Relaxation of a shock in a biased exclusion process with up to 2 particles a site

A particle hops from a site with a to a neighbour with b at rate u(a)v(b) times 4/5 to the right and 1/5 to the left, where u(1…2) = 4, 3 and v(0…1) = 3, 4. Detailed balance makes minus the generator similar to a symmetric H = Σhᵢ on the infinite chain. Bound Δ, the infimum of its positive spectrum over finite changes to the empty chain, the full chain and the kink that is empty on the left and full on the right.

All bounds are rounded outwards (lower ones down, upper ones up). The percentage width comes from the printed bounds, as does the percentage after “more than”, which is rounded up.

By occupations, minus the generator has these nonzero blocks on one bond:
01 10 (and 1 more with this spectrum): [[12,−12], [−48,48]]/5, eigenvalues 0, 12
02 11 20: [[9,−9,0], [−64,80,−16], [0,−36,36]]/5, characteristic polynomial x(25x² − 625x + 2772), eigenvalues 0, 5.76, 19.2
The largest eigenvalue of any block is at most 193/10. The slowest blocks on two bonds are
001 010 100 (and 1 more with this spectrum): [[12,−12,0], [−48,60,−12], [0,−48,48]]/5, eigenvalues 0, 36/5, 84/5
002 011 020 101 110 200 (and 1 more with this spectrum): [[9,−9,0,0,0,0], [−64,92,−16,−12,0,0], [0,−36,45,0,−9,0], [0,−48,0,60,−12,0], [0,0,−64,−48,128,−16], [0,0,0,0,−36,36]]/5, eigenvalues 0, 4.46, 7.10, 10.8, 21.9, …
012 021 102 111 120 201 210: [[24,−12,−12,0,0,0,0], [−48,57,0,−9,0,0,0], [−48,0,57,−9,0,0,0], [0,−64,−64,160,−16,−16,0], [0,0,0,−36,48,0,−12], [0,0,0,−36,0,48,−12], [0,0,0,0,−48,−48,96]]/5, eigenvalues 0, 4.73, 48/5, 57/5, 14.2, …

Upper bounds. A lone particle or hole has the band w(1 − (4/5)cos k), with w = 12, so Δ ≤ 12/5. A kink's sector has exactly one zero mode, so by min–max the second level of any truncation is at least Δ. The configurations …0022…, …001122…, …0010122…, …002022…, …0012122… give [[9,−9,0,0,0], [−64,104,−12,−16,−12], [0,−48,84,0,0], [0,−36,0,54,0], [0,−48,0,0,84]]/5, whose lowest level is about 0.313 and whose second is at most 8.53. A droplet, a few particles in the empty chain or holes in the full one, has no zero mode, so its first level counts. It is taken up to translation, at k = 0. Keeping more and more configurations, and leaving out sectors that repeat a last bound:
sector of | configurations kept | Δ ≤ | seconds, including any abandoned larger truncations
…0022… | 5, 19, 147 | 8.53, 4.30, 2.69 | 0.7
…00122… | 6, 22, 164 | 9.01, 5.25, 3.19 | 0.8
…00200… | 3, 5, 9, 15, 31 | 4.19, 3.81, 3.72, 3.72, 3.72 | 0.04
…002100… | 8, 19, 53, 134, 526 | 5.70, 4.96, 4.84, 4.83, 4.83 | 0.9

Lower bounds. Let εₘ be the least nonzero level of m consecutive terms with open ends. Terms more than 1 apart commute, so their products are ≥ 0, and ‖h‖ ≤ 19.3. Squaring the block and adding its translates, as Knabe did, then gives Δ ≥ (mεₘ − 19.3)/(m − 1), which no length below makes positive. Gosset and Mozgunov's weights j(m + 1 − j) on the terms give (28/27)(ε₆ − 579/280) at m = 6. More flexibly, a semidefinite program makes Σᵢⱼhᵢhⱼ/(m − |i − j|) − γΣhᵢ/m + Y⊗1 − 1⊗Y ≥ 0 on the block, where Y acts on the excited states of m − 1 terms, within each class of strings that they connect. Over all translates Y cancels and only distant products are missing, so H² ≥ γH and Δ ≥ γ.
m | largest matrix | εₘ ≥ | particles in it | Gosset–Mozgunov | unknowns in Y | γ | seconds
2 | 7 | 4.463 | 2 | none | 5 | 1.88 | 0.03
3 | 19 | 3.661 | 4 | none | 57 | 2.26 | 0.05
4 | 51 | 3.287 | 4 | none | 513 | 2.337 | 0.2
5 | 141 | 3.021 | 6 | 0.288 | 4355 | 2.351 | 19
6 | 393 | 2.868 | 6 | 0.829 | – | not run | 0.3

What mattered at m = 4. Each version of that inequality is limited by a worst block state (uncertified), whose products at distance 0, 1, … add up to about the best γ, in units of its energy. With Y = 0 it has 16, 34, 34, 16% of its energy on successive terms (averaged over degenerate states), whereas Y forces equal shares.
version | % of its energy in the leading parts of h, by particles n on the bond | products by distance | γ
Y = 0 | n = 2: 36, n = 1: 32, n = 3: 32 | 10.315, −8.931, 0.0001, ≈0 | 1.38
no products beyond distance 1 | n = 1: 34, n = 3: 34, n = 2: 32 | 10.487, −8.231 | 2.25
full | n = 1: 38, n = 3: 38, n = 2: 25 (100% in all before rounding) | 10.749, −8.445, 0.032, 0.002 | 2.337

So 2.351 ≤ Δ ≤ 12/5, a width of 2.0% of the upper bound. No kink or droplet has a positive level more than 2.1% below the lower of the lone particle's and hole's bands.